A particle in a convex hexagon

The vertices are A(1, 0), B(5, 0), C(9, 1), D(2, 3), E(0, 2) and F(0, 1). Bound the lowest eigenvalue λ of the continuum −∇² with hard walls.

Bounds are rounded outwards (lower ones down, upper ones up), and mean energies are rounded up. Gaps and errors come from the printed bounds.

Each side has a linear function d that vanishes on it, and a point's distance from it is d/|∇d|.

side | function | length | value at (2, 3/2) | length/distance
AB | d₁ = y | 4 | 3/2 | 8/3
BC | d₂ = 4y + 5 − x | √17 | 9 | 17/9
CD | d₃ = 25 − 2x − 7y | √53 | 21/2 | 106/21
DE | d₄ = x + 4 − 2y | √5 | 3 | 5/3
EF | d₅ = x | 1 | 2 | 1/2
FA | d₆ = x + y − 1 | √2 | 5/2 | 4/5

The area is S = 16.5, the perimeter P = 20.053, and the last column adds up to Q = 12.570. As 11d₁ + d₃ + 2d₄ = 33, the inradius is R ≤ 33/(11 + √53 + 2√5) ≤ 1.451. With j = 2.4048255… the first zero of J₀, the classical inequalities for convex regions give:

name | inequality | bound
Hersch | λ ≥ (π/2R)² | 1.171
Makai | λ ≥ (πP/4S)² | 0.9111
Faber–Krahn | λ ≥ πj²/S | 1.101
Pólya–Szegő | λ ≤ j²Q/2S | 2.203
Pólya | λ ≤ (πP/2S)² | 3.645

Next, |∇ψ|² = (5/32)(∂xψ − 2∂yψ)² + (1/48)(3∂xψ − 2∂yψ)² + (7/96)(3∂xψ + 2∂yψ)². The longest chords in these directions are (3/2)×(1, −2) (between D and (7/2, 0)), (15/11)×(3, −2) (between D and (67/11, 3/11)) and (23/20)×(3, 2) (between A and (89/20, 23/10)). On a chord t×v, the squared derivative along v costs at least π²/t², so λ ≥ π²(5/72 + 121/10800 + 175/3174) ≥ 1.340.

Barta's bound is the infimum of −∇²φ/φ for a positive φ. With φ = d₁ d₃^0.8 d₄^0.3 d₅^0.6 that ratio is

8.48/d₃² + 1.05/d₄² + 0.24/d₅² + 11.2/(d₁d₃) + 1.2/(d₁d₄) − 5.76/(d₃d₄) + 1.92/(d₃d₅) − 0.36/(d₄d₅).

Exact Bernstein coefficients on 9 triangles show it to be at least 1.07. At (2.1, 1.5), where d = (1.5, 8.9, 10.3, 3.1, 2.1, 2.6), it is 1.080. This bound is below Hersch's.

Crouzeix–Raviart elements prove λ₂ ≥ 2.75, so Temple's bound is mean − variance/(2.75 − mean). The trial states are d₁d₂d₃d₄d₅d₆ times a polynomial. The mean energy and variance below belong to the polynomial that is best for Temple, and Rayleigh's upper bound has its own.

degree | terms | mean | variance | Temple | Rayleigh | gap/Rayleigh | time
0 | 1 | 3.406 | 18.5 | no bound | 3.406 | – | 5 ms
1 | 3 | 2.159 | 2.94 | no bound | 2.075 | – | 6 ms
2 | 6 | 1.865 | 1.5764 | 0.083 | 1.824 | 95% | 7 ms
4 | 15 | 1.790 | 0.8405 | 0.914 | 1.761 | 48% | 10 ms
6 | 28 | 1.803 | 0.521 | 1.252 | 1.750 | 28% | 20 ms
8 | 45 | 1.794 | 0.39767 | 1.378 | 1.7456 | 21% | 30 ms

Lehmann–Goerisch with 836 quintic finite-element functions gives 1.743171 ≤ λ ≤ 1.743175. Measured from the latter, Temple's error at degree 8 is about 150 times Rayleigh's. At B, with 166.0°, ψ grows as r^1.08, but these polynomials as r².